Weighted Anderson clusters for a spin-(½, ½, 1, ½) Heisenberg strip with four sites, three triangles and one square per cell

Each cell n ∈ ℤ has spins aₙ, bₙ, cₙ and dₙ of lengths ½, ½, 1 and ½ (ħ = 1), and

H = Σₙ [aₙ·bₙ + aₙ·cₙ + aₙ·dₙ + bₙ·cₙ + bₙ·aₙ₊₁ + cₙ·dₙ + cₙ·bₙ₊₁ + dₙ·bₙ₊₁].

Bound the ground-state energy per cell, e, by sharing each coupling among its copies in a finite cluster, equally and then optimally.

Gaps come from the printed, rounded bounds.

If the translates of K add up to H, then e is at least K's lowest level. All bounds are verified and rounded outwards. On the consecutive sites a₁, b₁, c₁, d₁, a₂, b₂ (written a₁…b₂), equal shares give

K = (1/2) (a₁·b₁ + a₂·b₂) + a₁·c₁ + a₁·d₁ + b₁·c₁ + b₁·a₂ + c₁·d₁ + c₁·b₂ + d₁·b₂.

The sectors of K begin at −3.2311 for total spin ½ (9 multiplets), −2.196 for 3/2 (10), −0.111 for 5/2 (5) and 3 for 7/2 (1). So e ≥ −3.232.

The lowest multiplet has ⟨a₁·b₁⟩ = 0.09 and ⟨a₂·b₂⟩ = −0.25. To first order, moving part of a positive coupling to a copy with a higher mean raises the level. Optimizing and rounding gives

K = a₁·b₁ + a₁·c₁ + a₁·d₁ + b₁·c₁ + b₁·a₂ + c₁·d₁ + c₁·b₂ + d₁·b₂.

The sectors of K begin at −3.1653 for total spin ½, −2.146 for 3/2, −0.087 for 5/2 and 3 for 7/2. So e ≥ −3.166. This cluster's −3.162 in the table below uses the shares before rounding.

Matrix-product states of bond dimension χ give e ≤ −2.214 (χ = 2), −2.407 (χ = 4), −2.547 (χ = 8), −2.601 (χ = 16), −2.614 (χ = 32) and −2.616 (χ = 48). For 10 of the 21 clusters tried, picked by their results, the table has the lower bound with equal shares, that level's total spin, and the bound with optimized shares. A gap is the distance to −2.616 as a fraction of |e| ≈ 2.616.

cluster | spins | states | equal shares | total spin | gap | optimized | gap | time
a₁…b₂ | 6 | 96 | −3.232 | ½ | 24% | −3.162 | 21% | 0.03 s
c₁…a₃ | 7 | 288 | −2.932 | ½ | 12% | −2.893 | 11% | 0.02 s
a₁…d₂ | 8 | 576 | −3.131 | 0 | 20% | −2.975 | 14% | 0.08 s
b₁…a₃ | 8 | 576 | −3.012 | 0 | 15% | −2.808 | 7.3% | 0.05 s
c₁…b₃ | 8 | 576 | −3.441 | 1 | 32% | −2.806 | 7.3% | 0.05 s
d₁…c₃ | 8 | 576 | −3.333 | 0 | 27% | −3.055 | 17% | 0.08 s
a₁…a₃ | 9 | 1152 | −3.024 | ½ | 16% | −2.766 | 5.7% | 0.1 s
c₁…d₃ | 10 | 3456 | −2.943 | ½ | 13% | −2.738 | 4.7% | 0.2 s
c₁…a₄ | 11 | 6912 | −2.872 | 1 | 9.8% | −2.724 | 4.1% | 0.5 s
b₁…a₄ | 12 | 13824 | −2.908 | ½ | 11% | −2.693 | 2.9% | 0.9 s

So −2.693 ≤ e ≤ −2.616. The lower bound comes from the row b₁…a₄, by a separate certificate that is not printed. Optimized, c₁…b₃ already beats the −2.872 of eleven spins with equal shares.

On b₁…a₄, the rounded shares below, listed from left to right, prove e ≥ −2.694. This cluster's −2.693 in the table above uses the shares before rounding. At the optimum, some state of the lowest level gives all copies of a term one mean. The means are uncertified.

term | copies' means at equal shares | new shares | common mean at the optimum | trial state
aₙ·bₙ | −0.15, −0.06 | 0.55, 0.45 | −0.047 | −0.094
aₙ·cₙ | −0.23, −0.92 | 0.61, 0.39 | −0.540 | −0.382
aₙ·dₙ | −0.49, 0.19 | 0.52, 0.48 | −0.012 | −0.094
bₙ·cₙ | −0.84, −0.64, −0.11 | 0.02, 0.55, 0.43 | −0.464 | −0.493
bₙ·aₙ₊₁ | −0.22, −0.16, −0.31 | 0.18, 0.5, 0.32 | −0.358 | −0.327
cₙ·dₙ | −0.97, −0.23, −0.92 | 0.13, 0.57, 0.3 | −0.779 | −0.758
cₙ·bₙ₊₁ | −0.53, −0.71 | 0.39, 0.61 | −0.535 | −0.504
dₙ·bₙ₊₁ | 0.18, −0.14 | 0.41, 0.59 | 0.042 | 0.034

Periodic rings have the uncertified energies per cell −2.4562 for 2 cells (above [−2.693, −2.616]) and −2.5386 for 3 (above).

With coupling J on dₙ·bₙ₊₁, the cluster a₁…b₂ has these rounded best shares. The upper bounds use χ ≤ 16.

J | equal-share bound | shares of aₙ·bₙ | e ≥ | e ≤
0.25 | −3.268 | 0.75, 0.25 | −3.185 | −2.693
0.5 | −3.207 | 0.75, 0.25 | −3.137 | −2.653
1.5 | −3.467 | 1.25, −0.25 | −3.348 | −2.659
2 | −3.769 | 1.25, −0.25 | −3.622 | −2.864